Ternary alloy on the square lattice: how to share the energy among clusters

The infinite square lattice consists of the integer points (x, y), with metric R² = x² + y². Each site holds an atom X, Y or Z. An X or Y has the energy −μ, and a pair of them has V, labelled by its symmetry class and species. Z has no energy.

class | R² | example | pairs per site
1 | 1 | (0,0) to (1,0) | 2
2 | 2 | (0,0) to (1,1) | 2

Bound the ground-state energy per site, E₀, for (V₁_XX, V₁_YY, V₁_XY, V₂_XX, V₂_YY, V₂_XY, μ_X, μ_Y) = (10, 7, −1, 1, 2, −2, 6, 4), (4, 3, 2, 1, 4, 4, 4, 4) and (12, 6, 3, 7, −5, 12, 24, 11).

With θ and P the fractions of sites and of ordered pairs that hold those species, the energy per site is E = 2V₁_XX P₁_XX + 2V₁_YY P₁_YY + 4V₁_XY P₁_XY + 2V₂_XX P₂_XX + 2V₂_YY P₂_YY + 4V₂_XY P₂_XY − μ_X θ_X − μ_Y θ_Y. If a cluster's energy ε averages to E over its symmetry images, then E₀ ≥ min ε. Equal shares divide each coefficient by the number of such terms in the cluster. Optimized shares, from a linear program, move weight between terms that are congruent under the lattice's symmetries. Consistent marginals also allow differences of congruent products that are not in H, which average to zero too. Every bound is checked exactly on all states. The clusters need not be nested, and a site's letter also stands for its value.

sites | cluster | terms in θ_X, θ_Y, P₁_XX, P₁_YY, P₁_XY, P₂_XX, P₂_YY, P₂_XY | states up to symmetry
4 | a (0,0), b (1,0), c (0,1), d (1,1) | 4, 4, 4, 4, 8, 2, 2, 4 | 21
5 | a (0,−1), b (−1,0), c (0,0), d (1,0), e (0,1) | 5, 5, 4, 4, 8, 4, 4, 8 | 63
6 | a (0,0), b (1,0), c (2,0), d (0,1), e (1,1), f (2,1) | 6, 6, 7, 7, 14, 4, 4, 8 | 216
7 | a (0,0), b (1,0), c (0,1), d (1,1), e (2,1), f (1,2), g (2,2) | 7, 7, 8, 8, 16, 6, 6, 12 | 648

The 4-site cluster can be checked by hand. The table below lists its states up to symmetry, with their sums of the terms in θ_X, θ_Y, P₁_XX, P₁_YY, P₁_XY, P₂_XX, P₂_YY, P₂_XY, and their energies.
For (10, 7, −1, 1, 2, −2, 6, 4), equal shares for (θ_X, θ_Y, P₁_XX, P₁_YY, P₁_XY, P₂_XX, P₂_YY, P₂_XY) are (−3/2, −1, 5, 7/2, −1/2, 1, 2, −2), which gives ε₁ ≥ −9/2.
For (4, 3, 2, 1, 4, 4, 4, 4), equal shares are (−1, −1, 2, 3/2, 1, 1, 4, 4), which gives ε₂ ≥ −1.
For (12, 6, 3, 7, −5, 12, 24, 11), equal shares are (−6, −11/4, 6, 3, 3/2, 7, −5, 12), which gives ε₃ ≥ −27/2.

abcd | sums of its terms | 2ε₁ | 2ε₂ | 4ε₃
ZZZZ | 0, 0, 0, 0, 0, 0, 0, 0 | 0 | 0 | 0
ZZZX | 1, 0, 0, 0, 0, 0, 0, 0 | −3 | −2 | −24
ZZZY | 0, 1, 0, 0, 0, 0, 0, 0 | −2 | −2 | −11
ZZXX | 2, 0, 1, 0, 0, 0, 0, 0 | 4 | 0 | −24
ZZXY | 1, 1, 0, 0, 1, 0, 0, 0 | −6 | −2 | −29
ZZYY | 0, 2, 0, 1, 0, 0, 0, 0 | 3 | −1 | −10
ZXXZ | 2, 0, 0, 0, 0, 1, 0, 0 | −4 | −2 | −20
ZXXX | 3, 0, 2, 0, 0, 1, 0, 0 | 13 | 4 | 4
ZXXY | 2, 1, 0, 0, 2, 1, 0, 0 | −8 | 0 | −19
ZXYZ | 1, 1, 0, 0, 0, 0, 0, 1 | −9 | 4 | 13
ZXYX | 2, 1, 1, 0, 1, 0, 0, 1 | −3 | 8 | 19
ZXYY | 1, 2, 0, 1, 1, 0, 0, 1 | −5 | 7 | 20
ZYYZ | 0, 2, 0, 0, 0, 0, 1, 0 | 0 | 4 | −42
ZYYX | 1, 2, 0, 0, 2, 0, 1, 0 | −5 | 6 | −54
ZYYY | 0, 3, 0, 2, 0, 0, 1, 0 | 12 | 8 | −29
XXXX | 4, 0, 4, 0, 0, 2, 0, 0 | 32 | 12 | 56
XXXY | 3, 1, 2, 0, 2, 1, 0, 1 | 5 | 14 | 53
XXYY | 2, 2, 1, 1, 2, 0, 0, 2 | −3 | 19 | 74
XYYX | 2, 2, 0, 0, 4, 1, 1, 0 | −8 | 10 | −38
XYYY | 1, 3, 0, 2, 2, 0, 1, 1 | 3 | 18 | 7
YYYY | 0, 4, 0, 4, 0, 0, 2, 0 | 28 | 20 | −36

For (10, 7, −1, 1, 2, −2, 6, 4), take species Y at (0,0); species X at (1,1); otherwise species Z, with periods (2,0), (0,2) (4-site 2×2 cell). Its moments (θ_X, θ_Y, P₁_XX, P₁_YY, P₁_XY, P₂_XX, P₂_YY, P₂_XY) are (1/4, 1/4, 0, 0, 0, 0, 0, 1/4), so E₀ ≤ −9/2. The table gives a lowest state of each cluster under equal shares, and its lower bounds. Gaps, in brackets, are relative to the ordering energy (a uniformly random configuration’s energy minus this one’s), −2/9 + 9/2 = 77/18. Consistent marginals gain nothing over optimized shares on these clusters. An entry “same” repeats the bound to its left.

sites | lowest state | equal | optimized
4 | ZXYZ | −9/2 | same
5 | XYZYX | −8 (82%) | −16/3 (19%)
6 | ZYZXZX | −14/3 (3.9%) | −9/2
7 | XYYZXXY | −118/21 (26%) | −9/2

So E₀ = −9/2. On 5 sites equal shares pick XYZYX, which, averaged over the cluster's symmetries, gives ⟨cˣ⟩ = 0 but ⟨aˣ⟩ = 1/2 (aˣ is 1 if a holds X, and otherwise 0), although these are congruent.

For (4, 3, 2, 1, 4, 4, 4, 4), take species X where x + y ≡ 0 mod 2; otherwise species Z (2-site √2×√2 cell). Its moments are (1/2, 0, 0, 0, 0, 1/2, 0, 0), so E₀ ≤ −1. Gaps, in brackets, are relative to the ordering energy, 8/3 + 1 = 11/3. Consistent marginals gain nothing over optimized shares on these clusters.

sites | lowest state | equal | optimized
4 | ZZZX | −1 | same
5 | ZXZXZ | −8/5 (16%) | −4/3 (9.1%)
6 | XZXYZY | −32/21 (14%) | −1
7 | ZXXZZZX | −29/21 (10%) | −1

So E₀ = −1.

For (12, 6, 3, 7, −5, 12, 24, 11), take species X at (0,0); species Z at (1,1); otherwise species Y, with periods (2,0), (0,2) (4-site 2×2 cell). Its moments are (1/4, 1/2, 0, 0, 1/4, 0, 1/2, 0), so E₀ ≤ −27/2. Gaps, in brackets, are relative to the ordering energy, −5/9 + 27/2 = 233/18. Consistent marginals gain nothing over optimized shares on these clusters.

sites | lowest state | equal | optimized
4 | ZYYX | −27/2 | same
5 | YYZYY | −94/5 (41%) | −27/2
6 | XYXYZY | −211/14 (12%) | −27/2
7 | XYYZYYX | −353/21 (26%) | −27/2

So E₀ = −27/2. On 5 sites equal shares pick YYZYY, which gives ⟨cʸ⟩ = 0 but ⟨aʸ⟩ = 1.

The linear programs for the two largest clusters took 0.09 s on 6 sites and 0.2 s on 7 sites.